Extinction rate of a population with splitting, drift and death by isolation

Each site of an infinite chain is empty (0) or holds a particle (1). Strings of adjacent sites change as follows:
1 → 0 at rate 1
010 → 101 at rate 1
01 → 10 at rate 0.5
010 → 000 at rate 0.5
Bound the gap α above the empty state: the supremum of the rates at which the mean particle number decays exponentially from every finite start.

Bounds are rounded outwards (lower ones down, upper ones up). Percentages come from the printed bounds.

Let [w] count the occurrences of a pattern w, with * for any site, and let a prime denote the expected rate of change. Empty sites can be eliminated, as in [10] = [1] − [11]. Then
[1]′ = −0.5[1] − [11] + 0.5[111]
[11]′ = −2.5[11] + 2.5[1*1] − 2[111] − [1*11] − [11*1] + 2[1111]
[1*1]′ = [1] − 1.5[11] − 6[1*1] + 4[111] + 2.5[1**1] + [11*1] − 3[1111] − [1**11] + [1*111] − [11**1] + [111*1]
[111]′ = −3.5[111] + [1*11] + 1.5[11*1] − 2[1111] − 2[11*11] + 2[11111]

Lower bounds. These equations need not close. It is enough to find a combination F, at least a multiple of the particle number, with F′ ≤ −γF in every finite configuration; then α ≥ γ.
- F = [1] has F′ = −0.5[1] − [11] + 0.5[111]. On the configurations 1, 11, 101, 111, 1001, 1011, 1101, 1111, −F′/F is 0.50, 1.00, 0.50, 1.00, 0.50, 0.83, 0.83, 1.00. In general −F′ − 0.5F = 0.5[11] + 0.5[011] ≥ 0, so α ≥ 0.5.
- F = 20[1] − 7[11] − 3[1*1] + 3[111] = 13[1] + 4[01] + 3[001] has F′ = −13[1] + 2[11] + 0.5[1*1] + 1.5[111] − 7.5[1**1] + 10[1*11] + 8.5[11*1] − 11[1111] + 3[1**11] − 3[1*111] + 3[11**1] − 6[11*11] − 3[111*1] + 6[11111]. On the configurations 1, 11, 101, 111, 1001, 1011, 1101, 1111, −F′/F is 0.65, 0.73, 0.69, 0.72, 0.84, 0.68, 0.71, 0.71. In general −F′ − 0.65F = 0.5[11] + 0.05[111] + [0101] + 3.55[1001] + 0.45[1010] + 2.05[00011] + 3[01001] + 0.95[10010] ≥ 0, so α ≥ 0.65.

Upper bounds. Ending the process once its particles span more than 3 sites only speeds the decay. The shapes 1, 11, 101, 111 then have the generator G = [[−2.5,0,1,0], [2,−2.5,0.5,0], [3,0.5,−6,0], [0,2,1,−3.5]]. The vector f = (21, 53, 20, 64) has −Gf = (32.5, 80.5, 30.5, 98) ≤ 1.55f, so α ≤ 1.55. Widths 2, 4, 6, 9, 12 with f optimized give 2.50, 1.08, 0.802, 0.717, 0.7007 (the last in 4 s).

An F with F′ ≥ −γF likewise gives α ≤ γ. Linear programs over the patterns up to each length, verified in integers, give:
length | α ≥ | α ≤ | seconds
1 | 0.500 | 1.00 | 0.2
2 | 0.500 | 0.911 | 0.2
3 | 0.662 | 0.813 | 0.2
4 | 0.686 | 0.755 | 0.3
5 | 0.6950 | 0.729 | 0.3
6 | 0.6963 | 0.715 | 0.7
8 | 0.6968 | 0.7026 | 12

So 0.6968 ≤ α ≤ 0.7007, a width of 0.56% of the upper bound. Counts of single sites reach 71% of the upper bound.